Beyond T2 with three-electron density matrices: GeH₃⁺, (6e, 7o)

The model geometry is planar D3h, with these bond lengths in Å: each Ge–H 1.53. H is the Coulomb Hamiltonian of 6 electrons in the 7 natural orbitals of a ¹A₁ CASSCF/def2-SVP solution, with 14 inner orbitals (7 a₁, 1 a₂, 3 b₁, 3 b₂) kept full. This finite model is defined by its integrals in double precision, and its lower bounds say nothing about the continuum.

Orbitals (C2v labels; main atomic weights):
1 (a₁): σ(Ge–H); Ge 4s 58%, H1 1s 22%
2 (b₂): σ(Ge–H2, Ge–H3); H2/H3 1s 53%, Ge 4p 45%
3 (a₁): σ(Ge–H1); Ge 4p 43%, H1 1s 27%
4 (a₁): σ*(Ge–H); H 1s 58%, Ge 4s 39%
5 (a₁): σ*(Ge–H1); Ge 4p 51%, H1 1s 30%
6 (b₂): σ*(Ge–H2, Ge–H3); Ge 4p 52%, H2/H3 1s 44%
7 (b₁): Ge 4pπ

The determinant Φ with occupations |2220000⟩ lies at −2076.5293 hartree. E is H's lowest singlet eigenvalue, in millihartree (mEh) from there, and −E will be called the correlation energy. How much of the gap that the two-electron conditions leave do the four three-electron conditions close, and which of them matter?

Energy bounds are rounded outwards (lower ones down, upper ones up). The gaps and percentages that follow come from the printed numbers.

⟨H⟩ is linear in the one- and two-electron density matrices (the moments), so its minimum under conditions that every state obeys is a lower bound, here certified in interval arithmetic. The minimizing moments are called the optimum. With annihilators a, occupations n = a†a and their total N, ⟨B†B⟩ ≥ 0 for any linear combination B of monomials aa (D), a†a† (Q) or a†a (G). For aaa (T1) or a†aa (T2), the three-electron terms cancel in ⟨B†B + BB†⟩ ≥ 0. The moments are spin-invariant, and obey the sum rules ⟨X(N − 6)⟩ = ⟨XS_z⟩ = 0 for X = 1 or a†a.

Full CI (152 ¹A₁ functions) gives a state Ψ with the leading weights |2220000⟩ 0.960, |2111010⟩ 0.0054, |1211100⟩ 0.0054, |2022000⟩ 0.0047, |2202000⟩ 0.0043, |1121010⟩ 0.0029. Ψ proves E ≤ −51.6403 and is numerically exact, so a lower bound's gap to that is its own slack. With two-electron moments alone:
conditions | E ≥ | gap | gap over −E | seconds
DQG | −60.53 | 8.8897 | 17% | 0.1
DQG+T1 | −53.66 | 2.0197 | 3.9% | 0.2
DQG+T1+T2 | −51.7227 | 0.0824 | 0.16% | 1.0

T1 and T2 each ask only that a sum of two squares be positive. With three-electron moments as further unknowns, each square can be held positive alone: ⟨B†B⟩ ≥ 0 for B of type aaa (D3) and a†a†a† (Q3), which add up to T1, and a†aa (E3) and a†a†a (F3), which add up to T2. The sum rules, now also with X = a†a†aa, tie the 20 electron triples to the 15 pairs. The unknowns grow from 245 to 2,255, and the new conditions are matrices of these sizes, by spatial symmetry.
operators | a₁ | a₂ | b₁ | b₂
D3, Q3, spin 1/2 | 40 | 16 | 20 | 36
D3, Q3, spin 3/2 | 8 | 8 | 7 | 12
E3, F3, spin 1/2 | 124 | 48 | 61 | 110
E3, F3, spin 3/2 | 48 | 24 | 27 | 48

Each line below adds some of them to DQG+T1+T2. An eigenvalue is the least value of a condition's mean square over B with coefficients of norm 1, and the last column has those below −10⁻⁵ of the conditions left out, at the optimum found. That optimum is uncertified. Its three-electron moments do not enter ⟨H⟩ and need not be unique, so one violated inequality can sometimes be mended at no cost, even where the whole condition cannot.
added | E ≥ | gap over −E | share of the DQG+T1+T2 gap closed | seconds | eigenvalues
D3 and Q3 | −51.7198 | 0.15% | 3.5% | 12 | E3 −0.00071, F3 −0.00083
E3 | −51.6692 | 0.056% | 65% | 14 | Q3 −0.00008, F3 −0.00024
F3 | −51.6806 | 0.078% | 51% | 15 | D3 −0.00056, E3 −0.00077
E3 and F3 | −51.6450 | 0.0091% | 94% | 17 | –
all four | −51.6446 | 0.0083% | 95% | 17 | –

With D3 and Q3, the optimum violates F3, for example on orbitals 6 [σ*(Ge–H2, Ge–H3)] and 7 [Ge 4pπ]. For B = a†₆↑a†₇↑a₇↓, B†B = (1−n₆↑)(1−n₇↑)n₇↓ = n₇↓ − n₆↑n₇↓ − n₇↑n₇↓ + n₆↑n₇↑n₇↓ has the rounded mean 0.000000 in Ψ, but −0.000020 in that optimum. T2 lets this pass, because the optimum's ⟨BB†⟩ is just large enough to make up for it. Imposing this inequality alone gains next to nothing.

With F3, the optimum violates E3, for example on orbitals 4 [σ*(Ge–H)], 5 [σ*(Ge–H1)] and 7 [Ge 4pπ]. Take B₁ = a†₅↓a₇↑a₄↓ and B₂ = a†₄↑a₇↑a₅↑.
rounded mean of | Ψ | optimum
B₁†B₁ = n₄↓(1−n₅↓)n₇↑ = n₄↓n₇↑ − n₄↓n₅↓n₇↑ | 0.00009 | 0.00008
B₂†B₂ = (1−n₄↑)n₅↑n₇↑ | 0.00004 | 0.00002
B₁†B₂ = n₇↑a†₄↑a†₄↓a₅↓a₅↑ | 0.00002 | 0.00015
In the last column the cross term's size exceeds the Cauchy–Schwarz limit √(0.00008×0.00002) = 0.00004. For B = B₁ − B₂, ⟨B†B⟩ = 0.00008 + 0.00002 − 2×0.00015 = −0.00020, against 0.00009 in Ψ. T2 lets this pass, because the optimum's ⟨BB†⟩ is about 0.017, which makes up for it. Imposing this 2×2 block alone gains next to nothing.

The optima can be compared with Ψ. In this selection, n with no arrow counts both spins, and S is an orbital's spin.
rounded mean of | Ψ | all four | DQG+T1+T2 | DQG
n₁ | 1.980 | 1.980 | 1.980 | 1.974
n₂ | 1.969 | 1.969 | 1.969 | 1.964
n₃ | 1.968 | 1.968 | 1.968 | 1.963
n₄ | 0.038 | 0.038 | 0.038 | 0.040
n₅, n₆ | 0.018 | 0.018 | 0.018 | 0.023
n₇ | 0.008 | 0.008 | 0.008 | 0.014
a†₄↑a†₄↓a₂↓a₂↑ | −0.068 | −0.068 | −0.068 | −0.081
a†₄↑a†₄↓a₃↓a₃↑ | −0.065 | −0.065 | −0.065 | −0.080
a†₆↑a†₆↓a₂↓a₂↑ | −0.054 | −0.054 | −0.054 | −0.060
S₄·S₅ | −0.006 | −0.006 | −0.006 | −0.006
S₄·S₆ | −0.006 | −0.006 | −0.006 | −0.005

So −51.6446 ≤ E ≤ −51.6403. The three-electron conditions divide the gap by about 0.0824/0.0043 = 19, for 17 times the run time.